One hole at infinite repulsion on a graph of five sites and seven bonds

Four electrons, at most one to a site, move with the hopping T for each spin, whose one-particle matrix is also called T. For this Hamiltonian H, enclose the lowest eigenvalue E₀, and compare it with the fully polarized states, for
  (a) T = −(3c₁†c₂ + 3c₁†c₃ + c₁†c₄ + 3c₂†c₃ + c₂†c₄ + c₃†c₄ + c₄†c₅ + h.c.)
  (b) T = −(c₁†c₂ + c₁†c₃ + 3c₁†c₄ + c₂†c₃ + 3c₂†c₄ + 3c₃†c₄ + c₄†c₅ + h.c.)
  (c) T = −(2c₁†c₂ + c₁†c₃ + c₁†c₄ + 2c₂†c₃ + 2c₂†c₄ + c₃†c₄ + 2c₄†c₅ + h.c.)
  (d) T = (3c₁†c₂ + 3c₁†c₃ + c₁†c₄ + 3c₂†c₃ + c₂†c₄ + c₃†c₄ + 3c₄†c₅ + h.c.)

Bounds are rounded outwards (lower ones down, upper ones up). Percentages come from the rounded numbers as printed.

(a) Split a state by the hole's site. Each hop maps one part unitarily onto another, so by Cauchy–Schwarz the energy is at least that of one particle whose amplitudes are the parts' norms, with every hopping negative (Nagaoka). For a positive vector, the least ratio of image to vector bounds that matrix from below. The negative hoppings map (23, 23, 23, 11, 2) to (−149, −149, −149, −71, −11), so E₀ ≥ −149/23 ≥ −6.4783.

Among polarized electrons the hole moves with −T. For the hole's amplitudes x in a polarized state, xᵀ(3 − T)x = (1/3)(x₄ + 3x₅)² + (1/3)(3x₁ + 3x₂ + 3x₃ + x₄)² + (7/3)x₄², so no polarized state lies below −3.

Pair the electrons instead, in singlets (i,j) = (c†ᵢ↑c†ⱼ↓ + c†ⱼ↑c†ᵢ↓)/√2, and add up one pairing for each site of the hole:
hole | singlets | amplitude a
1 | (2,3)(4,5) | 1
2 | (1,3)(4,5) | 1
3 | (1,2)(4,5) | 1
4 | (1,3)(2,5) | 0
5 | (1,2)(3,4) | 0
A hop moves one end of a singlet, and each loop of 2k sites by which two pairings differ gives their overlap a factor (−½)ᵏ⁻¹. The hops have the overlaps 1 on 1–2, 1–3, 2–3, 2–4; −1/2 on 1–4, 3–4, 4–5. So ⟨H⟩ = −2Σ |Tᵢⱼ|·overlap·aᵢaⱼ/Σ aᵢ² = −2(3 + 3 + 3)/3 = −6, and no ground state is fully polarized.

Hence −6.4783 ≤ E₀ ≤ −6, a gap of 8.0% of the trial energy's depth below the spectrum's mean (at 0). Numerically (uncertified) E₀ ≈ −6.0000, so the lower bound has all of the slack.

(b) The negative hoppings map (11, 11, 11, 16, 3) to (−70, −70, −70, −102, −16), so E₀ ≥ −51/8 = −6.375.

For the hole's amplitudes x in a polarized state, xᵀ(9/2 − T)x = (1/18)(2x₄ + 9x₅)² + (1/18)(9x₁ + 2x₂ + 2x₃ + 6x₄)² + (7/198)(11x₂ + 2x₃ + 6x₄)² + (7/286)(13x₃ + 6x₄)² + (29/234)x₄², so no polarized state lies below −9/2.

Pair the electrons instead:
hole | singlets | amplitude a
1 | (2,4)(3,5) | 3
2 | (1,4)(3,5) | 3
3 | (1,2)(4,5) | 2
4 | (1,2)(3,5) | 5
5 | (1,2)(3,4) | 1
The hops have the overlaps 1 on 1–2, 1–4, 2–4, 3–4, 4–5; −1/2 on 1–3, 2–3. So ⟨H⟩ = −2(9 − 3 + 45 − 3 + 45 + 30 + 5)/48 = −16/3 ≤ −5.3333, and no ground state is fully polarized.

Hence −6.375 ≤ E₀ ≤ −5.3333, a gap of 20% of the trial energy's depth below the spectrum's mean (at 0). Numerically E₀ ≈ −5.3820, so the lower bound has 95% of the slack.

(c) The negative hoppings map (6, 8, 6, 7, 3) to (−29, −38, −29, −34, −14), so E₀ ≥ −34/7 ≥ −4.8572.

For the hole's amplitudes x in a polarized state, xᵀ(3 − T)x = (1/3)(2x₄ + 3x₅)² + (1/3)(3x₁ + 2x₂ + x₃ + x₄)² + (1/3)(2x₂ + x₃ + 2x₄)² + (1/3)(x₂ + 2x₃)² + x₃², so no polarized state lies below −3.

Pair the electrons instead:
hole | singlets | amplitude a
1 | (2,5)(3,4) | 2
2 | (1,5)(3,4) | 7
3 | (1,5)(2,4) | 5
4 | (1,5)(2,3) | 6
5 | (1,4)(2,3) | 3
The hops have the overlaps 1 on 1–2, 2–3, 2–4, 3–4, 4–5; −1/2 on 1–3, 1–4. So ⟨H⟩ = −2(28 − 5 − 6 + 70 + 84 + 30 + 36)/123 = −158/41 ≤ −3.8536, and no ground state is fully polarized.

Hence −4.8572 ≤ E₀ ≤ −3.8536, a gap of 26% of the trial energy's depth below the spectrum's mean (at 0). Numerically E₀ ≈ −3.9306, so the lower bound has 92% of the slack.

(d) The negative hoppings map (22, 22, 22, 13, 6) to (−145, −145, −145, −84, −39), so E₀ ≥ −145/22 ≥ −6.5910.

Here −T already has only negative hoppings, so a polarized state is a ground state. The amplitudes (7, 7, 7, 4, 2) go to (−46, −46, −46, −27, −12), and ⟨H⟩ = −1098/167 ≤ −6.5748.

Hence −6.5910 ≤ E₀ ≤ −6.5748, a gap of 0.25% of the trial energy's depth below the spectrum's mean (at 0). Numerically E₀ ≈ −6.5761, so the lower bound has 92% of the slack.